Ising model on the stacked honeycomb lattice, with J₁, J₂, J₃′ and h

The infinite stacked honeycomb lattice consists of the integer points (x, y, z) with x − y not divisible by 3, with metric R² = x² + xy + y² + 2z². Each site has a spin σ = ±1, and H = Σ J σᵢσⱼ − Σ h σᵢ, counting each pair once, with couplings labelled by symmetry class.

class | R² | example | pairs per site
1 | 1 | (1,0,0) to (0,1,0) | 3/2
2 | 2 | (1,0,0) to (1,0,1) | 1
3′ | 3 | (2,0,0) to (0,1,0), Δz = 0 | 3

Bound the ground-state energy per site, E₀, for (J₁, J₂, J₃′, h) = (4, 1, 1, 13), (4, 1, 1, 8), (4, −2, 1, 8) and (4, −2, 1, 1).

With spatial averages M = ⟨σ⟩ and C = ⟨σᵢσⱼ⟩, the energy per site is E = (3/2)J₁C₁ + J₂C₂ + 3J₃′C₃′ − hM. An inequality that holds in every state of a small cluster can be averaged over all the cluster's symmetry images. That makes it a linear constraint on these moments in any configuration, periodic or not. Below, a, b, c, … are the values on a cluster's sites, in order, and brackets give the classes of their pairs. Each step adds a constraint that the last optimum violates, and minimizes E again. The steps were picked from a wider search, with the final certificate known.

For (4, 1, 1, 13), E = −13M + 6C₁ + C₂ + 3C₃′. Term by term, E ≥ −23 at the moments (M, C₁, C₂, C₃′) = (1, −1, −1, −1).
On the pair a (1,0,0), b (0,1,0) [in class 1], L₁ = ⟨(1−a)(1−b)⟩ = 1 − 2M + C₁ ≥ 0. It was −2 at the last optimum; now linear programming gives E ≥ −11 at (1, 1, −1, −1).
On (2,0,0), (0,1,0) [in class 3′], L₂ = ⟨(1−a)(1−b)⟩ = 1 − 2M + C₃′ ≥ 0. It was −2; now E ≥ −10 at (0, −1, −1, −1).
On the equilateral triangle a (2,0,0), b (0,1,0), c (1,2,0) [all pairs in class 3′], ⟨(a+b+c)²⟩ = 3 + 6C₃′ ≥ 1, as the sum is odd, so L₃ = 1 + 3C₃′ ≥ 0. It was −2; now E ≥ −25/3 at (1/3, −1/3, −1, −1/3).
On (1,0,0), (1,0,1) [in class 2], L₄ = ⟨(1−a)(1−b)⟩ = 1 − 2M + C₂ ≥ 0. It was −2/3; now E ≥ −8 at (0, −1, −1, −1/3).
On (1,0,0), (2,0,0), (0,1,0) [ab, ac in class 1; bc in 3′], (a+b+c)² ≥ 1 gives L₅ = 1 + 2C₁ + C₃′ ≥ 0. It was −4/3; now E ≥ −23/3 at (1/3, −1/3, −1/3, −1/3).
On the centred triangle a (1,−1,0), b (1,0,0), c (2,0,0), d (0,1,0) [ab, bc, bd in 1; ac, ad, cd in 3′], ⟨(a+b+c+d−1)²⟩ = 5 − 8M + 6C₁ + 6C₃′ ≥ 1, so L₆ = 2 − 4M + 3C₁ + 3C₃′ ≥ 0. It was −4/3; now E ≥ −13/2 at (1/2, 0, 0, 0).
The certificate is E + 13/2 = (27/8)L₁ + (3/8)L₂ + L₄ + (7/8)L₆, in which no term is negative. From above, a search of periodic cells suggests σ = −1 only at (0,1,0), (1,0,1), with periods (1,1,1), (1,1,−1), (−3,3,1) (8-site cell). Per cell 6 of 12, 4 of 8 and 12 of 24 pairs are antiparallel, which matches the optimum, so E₀ = −13/2.
Relative to the ordering energy (a uniformly random configuration’s energy minus this one’s), 13/2, the gap went 254%, 69%, 54%, 28%, 23%, 18%, 0, and dropping one constraint reopens it to 69% (L₁), 7.7% (L₂), 15% (L₄) or 18% (L₆). For general couplings the multipliers are (3J₁ − 6J₂ − 18J₃′ + 3h)/8 on L₁, (6J₃′ + 3h − 9J₁ − 6J₂)/8 on L₂, J₂ on L₄ and (3J₁ + 2J₂ + 6J₃′ − h)/8 on L₆. Varying h alone, the proof holds for 12 ≤ h ≤ 20. Below 12 the structure is beaten by σ = −1 only at (0,−1,0), (2,0,0), (0,1,0), (1,2,0), (1,0,1), (0,2,1), with periods (0,0,2), (3,0,1), (−2,4,0) (16-site cell), with moments (1/4, −1/2, −1/2, 1/6). Above 20 it is beaten by σ = +1 everywhere, with moments (1, 1, 1, 1).

For (4, 1, 1, 8), E = −8M + 6C₁ + C₂ + 3C₃′. With L₁ to L₆, E ≥ −26/5 at (1/5, −3/5, −3/5, 1/5).
On a (1,−1,0), b (1,0,0), c (2,0,0), d (0,1,0), e (1,0,1), f (0,1,1), add these lines, whose means follow the arrows:
  −3(b + d + e + f) → −12M
  5bd + 3ef + 2(ab + bc) → 12C₁
  3df + be → 4C₂
  2(ac + ad + cd) → 6C₃′
  3bf + de − 2(ae + ce) → 0, in a further class 3, with R² = 3
Over 2⁶ states the least sum is −10, so L₇ = 5 − 6M + 6C₁ + 2C₂ + 3C₃′ ≥ 0. It was −2/5; now E ≥ −5 at (1/4, −1/2, −1/2, 1/6).
The certificate is E + 5 = (3/2)L₁ + (1/2)L₆ + (1/2)L₇. Take σ = −1 only at (0,−1,0), (2,0,0), (0,1,0), (1,2,0), (1,0,1), (0,2,1), with periods (0,0,2), (3,0,1), (−2,4,0) (16-site cell). Per cell 18 of 24, 12 of 16 and 20 of 48 pairs are antiparallel, which matches the optimum, so E₀ = −5.
Relative to the ordering energy, 5, the gap went 4.0%, 0, and dropping one constraint reopens it to 33% (L₁), 13% (L₆) or 4.0% (L₇). The simpler choice of σ = −1 only where 2x − 2y + 3z ≡ 1, 2 mod 6 (4-site cell) has moments (0, −1, −1, 1), so the certificate's nonzero term is L₆ = 2, and it lies (1/2)·2 = 1 above the lower bound.

For (4, −2, 1, 8), E = −8M + 6C₁ − 2C₂ + 3C₃′. With L₁ to L₇, E ≥ −33/5 at (1/5, −3/5, 1, 1/5).
On a (2,−2,0), b (0,−1,0), c (1,−1,0), d (3,−1,0), e (1,0,0), f (2,0,0), g (−1,1,0), k (0,1,0), l (2,1,0), m (0,2,0), add:
  −(a + b + d + g + l + m) − 3(c + f + k) − 5e → −20M
  3(ce + ef + ek) + 2(ac + bc + df + fl + gk + km) → 21C₁
  ab + ae + be + cf + ck + de + dl + eg + el + em + fk + gm − (ad + bg + lm) → 9C₃′
Over 2¹⁰ states the least sum is −14, so L₈ = 14 − 20M + 21C₁ + 9C₃′ ≥ 0. It was −4/5; now E ≥ −13/2 at (1/4, −1/2, 1, 1/6).
The certificate is E + 13/2 = (3/2)L₁ + (5/8)L₆ + (1/8)L₈ + 2(1 − C₂). Take σ = −1 only where 2x − 5y ≡ 1, 2, 5, 13, 16, 17 mod 24 (16-site cell). Per cell 18 of 24, 0 of 16 and 20 of 48 pairs are antiparallel, which matches the optimum, so E₀ = −13/2.
Relative to the ordering energy, 13/2, the gap went 1.5%, 0, and dropping one constraint reopens it to 21% (L₁), 7.7% (L₆) or 1.5% (L₈). As C₃′ = 1/6 − (1/2)L₁ + (11/24)L₆ − (1/24)L₈, any configuration within ε of E₀ has 1/6 − (1/3)ε ≤ C₃′ ≤ 1/6 + (11/15)ε.

For (4, −2, 1, 1), E = −M + 6C₁ − 2C₂ + 3C₃′. With L₁ to L₈, E ≥ −31/6 at (1/6, −5/9, 1, 1/9).
On a (2,−2,0), b (0,−1,0), c (1,−1,0), d (3,−1,0), e (−1,0,0), f (1,0,0), g (2,0,0), k (−1,1,0), l (0,1,0), m (2,1,0), o (0,2,0), add:
  −(a + o) − 2(b + d + e + k + m) − 3(c + l) − 4g − 6f → −28M
  4(bc + dg + fg + gm + kl) + 3(ac + cf + fl + lo) + 2(be + ek) → 36C₁
  2(ab + bf + ce + df + dm + el + fk + fm + ko) + af + cg + fo + gl − 2(ad + mo) → 18C₃′
  2ef − (ag + go) → 0, in a further class 4, with R² = 4
Over 2¹¹ states the least sum is −22, so L₉ = 11 − 14M + 18C₁ + 9C₃′ ≥ 0. It was −1/3; now E ≥ −36/7 at (1/7, −5/7, 1, 3/7).
The certificate is E + 36/7 = (33/14)L₅ + (1/14)L₉ + 2(1 − C₂). Take σ = −1 only at (2,−2,0), (0,−1,0), (−2,0,0), (2,0,0), (5,0,0), (0,1,0), (2,1,0), (6,1,0), (−2,2,0), (3,2,0), (−1,3,0), (1,3,0), (0,5,0), (0,7,0), with periods (0,0,1), (4,4,0), (−4,8,0) (32-site cell). Per cell 38 of 48, 0 of 32 and 40 of 96 pairs are antiparallel, and the moments are (1/8, −7/12, 1, 1/6), so −36/7 ≤ E₀ ≤ −41/8. The gap, (1/14)·(1/4) = 1/56, comes from L₉ = 1/4. The search did not close it.
Relative to the ordering energy, 41/8, the gap went 0.81%, 0.35%, and dropping one constraint widens it to 62% (L₅) or 0.81% (L₉). The simpler choice of σ = −1 only where x − y ≡ 2 mod 3 (2-site cell) has moments (0, −1, 1, 1), so the certificate's nonzero term is L₉ = 2, and it lies (1/14)·2 = 1/7 above the lower bound.

The searches whose results were kept took 1 s.